Shooting with a truncated series for a linear potential in three dimensions

(a) A particle in three dimensions has H = −∇² + V with V = r (ħ²/2m = 1). E₀ is its lowest energy. Enclose E₀ with a few terms of a Taylor series.
(b) E₀ is its lowest energy with angular momentum ℓ = 1. The rest is as in (a).
(c) E₀ is its lowest energy with angular momentum ℓ = 2. The rest is as in (a).

Bounds are rounded outwards (lower ones down, upper ones up). Gaps and percentages come from the rounded numbers as printed.

(a) The ground state has no node, so work among radial states. Here ∇²ψ = ψ″ + 2ψ′/r, with weight r².

Solve (H − E)Pφ = 0 by a series P = Σcₙrⁿ with c₀ = 1, and cut it off, leaving (H − E)Pφ = Rφ. If P > 0 and R ≥ 0, Barta's inequality gives E₀ ≥ E. If R ≤ 0 up to a first zero of P, then Pφ cut off there is a trial state, and E₀ ≤ E.

With E = 3/2 and φ = e^(−r), n(n + 1)cₙ = 2ncₙ₋₁ − (5/2)cₙ₋₂ + cₙ₋₃. So c₁ = 2/2 = 1 and c₂ = (4 − 5/2)/6 = 1/4. Stopping there,
  P = r²/4 + r + 1 > 0
  R = r³/4 + 3r²/8 ≥ 0
so E₀ ≥ 3/2 = 1.5.

With E = 9/4 and φ = e^(−r), n(n + 1)cₙ = 2ncₙ₋₁ − (13/4)cₙ₋₂ + cₙ₋₃. So c₁ = 2/2 = 1, c₂ = (4 − 13/4)/6 = 1/8, c₃ = (3/4 − 13/4 + 1)/12 = −1/8, c₄ = (−1 − 13/32 + 1)/20 = −13/640 and c₅ = (−13/64 + 13/32 + 1/8)/30 = 7/640. Stopping there,
  P = 7r⁵/640 − 13r⁴/640 − r³/8 + r²/8 + r + 1 = (r − 4)²(7r³/640 + 13r²/256 + 3r/32 + 1/16) + 21r⁴/1280 + r³/80 > 0
  R = 7r⁶/640 − 143r⁵/2560 + 37r⁴/512 = (7/640)r⁴(r − 143/56)² + 271r⁴/286720 ≥ 0
so E₀ ≥ 9/4 = 2.25.

With E = 11/4 and φ = e^(−r), n(n + 1)cₙ = 2ncₙ₋₁ − (15/4)cₙ₋₂ + cₙ₋₃. So c₁ = 2/2 = 1, c₂ = (4 − 15/4)/6 = 1/24 and c₃ = (1/4 − 15/4 + 1)/12 = −5/24. Stopping there,
  P(3) = 1 + 3 + 3/8 − 45/8 < 0
  −R = 5r⁴/24 − 79r³/96 + 79r²/96 = (79/384)r²(r − 2)² + r⁴/384 ≥ 0 up to r = 3
so E₀ ≤ 11/4 = 2.75.

So 2.25 ≤ E₀ ≤ 2.75, a gap of 21% of the zero-point energy. Numerically (uncertified) E₀ ≈ 2.338. On the same scale the lower bounds 1.50 and 2.25 miss it by 36% and 3.8%, and the upper by 18%.

(b) Writing ψ = rYf(r), with Y a spherical harmonic, makes f a radial function in 5 dimensions, with ∇²f = f″ + 4f′/r and weight r⁴.

With E = 3 and φ = e^(−3r/2), n(n + 3)cₙ = (3n + 3)cₙ₋₁ − (21/4)cₙ₋₂ + cₙ₋₃. So c₁ = 6/4 = 3/2 and c₂ = (27/2 − 21/4)/10 = 33/40. Stopping there,
  P = 33r²/40 + 3r/2 + 1 > 0
  R = 33r³/40 − 453r²/160 + 121r/40 = (33/40)r(r − 151/88)² + 16781r/28160 ≥ 0
so E₀ ≥ 3.

With E = 11/3 and φ = e^(−3r/2), n(n + 3)cₙ = (3n + 3)cₙ₋₁ − (71/12)cₙ₋₂ + cₙ₋₃. So c₁ = 6/4 = 3/2, c₂ = (27/2 − 71/12)/10 = 91/120, c₃ = (91/10 − 71/8 + 1)/18 = 49/720 and c₄ = (49/48 − 6461/1440 + 3/2)/28 = −2831/40320. Stopping there,
  P(6) = 1 + 9 + 273/10 + 147/10 − 25479/280 < 0
  −R = 2831r⁵/40320 − 233929r⁴/483840 + 27463r³/30240 = (2831/40320)r³(r − 7/2)² + 775r⁴/96768 + 23251r³/483840 ≥ 0 up to r = 6
so E₀ ≤ 11/3 < 3.67.

So 3.00 ≤ E₀ ≤ 3.67, a gap of 20% of the height above the bottom of the well. Numerically (uncertified) E₀ ≈ 3.361. On the same scale the lower bound misses it by 11%, and the upper by 9.2%.

(c) Writing ψ = r²Yf(r), with Y a spherical harmonic, makes f a radial function in 7 dimensions, with ∇²f = f″ + 6f′/r and weight r⁶.

With E = 4 and φ = e^(−3r/2), n(n + 5)cₙ = (3n + 6)cₙ₋₁ − (25/4)cₙ₋₂ + cₙ₋₃. So c₁ = 9/6 = 3/2 and c₂ = (18 − 25/4)/14 = 47/56. Stopping there,
  P = 47r²/56 + 3r/2 + 1 > 0
  R = 47r³/56 − 839r²/224 + 59r/14 = (47/56)r(r − 839/376)² + 5967r/168448 ≥ 0
so E₀ ≥ 4.

With E = 5 and φ = e^(−3r/2), n(n + 5)cₙ = (3n + 6)cₙ₋₁ − (29/4)cₙ₋₂ + cₙ₋₃. So c₁ = 9/6 = 3/2, c₂ = (18 − 29/4)/14 = 43/56, c₃ = (645/56 − 87/8 + 1)/24 = 23/336 and c₄ = (69/56 − 1247/224 + 3/2)/36 = −635/8064. Stopping there,
  P(6) = 1 + 9 + 387/14 + 207/14 − 5715/56 < 0
  −R = 635r⁵/8064 − 20623r⁴/32256 + 3715r³/2688 = (635/8064)r³(r − 4)² + r³(985/8064 − 101r/10752) ≥ 0 up to r = 6
so E₀ ≤ 5.

So 4.00 ≤ E₀ ≤ 5.00, a gap of 24% of the height above the bottom of the well. Numerically (uncertified) E₀ ≈ 4.248. On the same scale the lower bound misses it by 5.8%, and the upper by 18%.